Anharmonic zero-point energy of FTeCl

In dimensionless normal coordinates q ∈ ℝ³, without rotational and Coriolis terms, model FTeCl by H = Σωᵢ(pᵢ² + qᵢ²)/2 + V₃ + V₄ + 0.004Σqᵢ⁶, with pᵢ = −i∂ᵢ. In cm⁻¹, ω₁ = 607 (Te–F stretch), ω₂ = 373 (Te–Cl stretch) and ω₃ = 162 (bend), and

V₃ = −31q₁³ + 5.1q₁²q₂ − 6.4q₁q₂q₃ + 16q₁q₃² − 16q₂³ − 3.4q₃³,
V₄ = 2.1q₁⁴ − 0.069q₁²q₂² − 3.9q₁²q₃² + 0.85q₂⁴ − 0.4q₂²q₃² + 0.6q₃⁴.

These are the leading terms, rounded, of a fit to B3LYP/def2-TZVPP gradients, and the sextic wall is added by hand. Bound the lowest eigenvalue E. All claims are about this model, not about experiment.

Bounds, including any figure marked "at least", are rounded outwards (lower ones down, upper ones up), and the threshold for t is rounded up. Widths and percentages come from the printed numbers.

The wall is needed. Without it, the potential along q = t(1, 0, 1) is 384.5t² − 18.4t³ − 1.2t⁴, negative beyond t = 11.9, so a wave packet moved out there has arbitrarily low energy.

The harmonic ground state has energy 571, plus ¾(2.1 + 0.85 + 0.6) + ¼(−0.069 − 3.9 − 0.4) = 1.57025 from V₄ and 0.0225 from the wall. So E ≤ 572.59275. At second order, V₃'s mean slopes lower this by 38.5²/1214 + 21.45²/746 + 5.1²/324 = 1.918, and its three-quantum states by 0.663 (0.396 from q₁³). The result, 570.012, is no bound.

For polynomials Wᵢ(q), ‖(∂ᵢ + Wᵢ)ψ‖² ≥ 0 says that pᵢ² ≥ ∂ᵢWᵢ − Wᵢ². So E ≥ L if the potential plus Σωᵢ(∂ᵢWᵢ − Wᵢ²)/2 − L is a sum of squares. A semidefinite program finds W and a Gram matrix of size 20, which are then made exact and checked. The slack is the distance from L to the best upper bound, 570.045, relative to the 2.55 by which the harmonic state lies above that.

terms in Wᵢ | coefficients | L | slack | time
linear | 12 | 402.6 | 6570% | 100 ms
linear, and qᵢ², qᵢ³ | 18 | 548.6 | 841% | 100 ms
any quadratic (without qᵢ³) | 30 | 525.2 | 1760% | 100 ms
cubic in qᵢ and one other mode | 48 | 567.6 | 96% | 100 ms
any cubic | 60 | 569.87 | 6.9% | 200 ms

Ritz's method gives E ≤ 570.691 with up to 2 quanta (10 states), 570.047 with up to 4 quanta (35 states) and 570.045 with up to 6 quanta (84 states). Up to 14 quanta change none of these digits.

The last certificate's largest terms are

W₁ ≈ q₁ − 0.051q₁² − 0.046 + 0.016q₃² − 0.005q₂q₃
W₂ ≈ q₂ − 0.043q₂² − 0.039 + 0.007q₁² − 0.006q₁q₃
W₃ ≈ q₃ + 0.036q₁q₃ − 0.022 − 0.021q₃² − 0.009q₁²q₃

To first order, −31q₁³ calls for 3·(−31)/1821 = −0.051 as the coefficient of q₁² in W₁; the optimum has −0.051. The dual program is a relaxation: it minimizes the energy over moments of q that obey just these inequalities. The next table gives the fall in L when one Wᵢ alone is kept linear, and uncertified moments for linear W / cubic W / the best Ritz state.

mode | loss | ⟨q⟩ | ⟨q²⟩ | ⟨q⁴⟩
1 (607) | 76 | 0.031 / 0.063 / 0.063 | 0.752 / 0.508 / 0.508 | 94.72 / 0.59 / 0.78
2 (373) | 33 | 0.025 / 0.057 / 0.057 | 0.639 / 0.506 / 0.506 | 31.95 / 0.71 / 0.77
3 (162) | 3.3 | 0.011 / 0.031 / 0.031 | 0.794 / 0.501 / 0.501 | 84.20 / 0.76 / 0.75

Of the first row's slack, the second row (one-mode terms) removes 87%, and the fourth (those and pairs of modes) 98.5%. For this model of FTeCl, 569.87 ≤ E ≤ 570.045, a width of 0.031% of E. The harmonic value 571 is too high by at least 0.95, and the second-order one is not excluded. With the wall raised from 0.004, the same methods give [569.993, 570.093] (width 0.10) at 0.012 and [570.12, 570.26] (width 0.14) at 0.04.

Gaps and ratios use the printed bounds unless stated. Intermediate decimals and uncertified values are each rounded from full precision. The final lower bound is the row 'any cubic', and needs its whole certificate, not just the terms printed.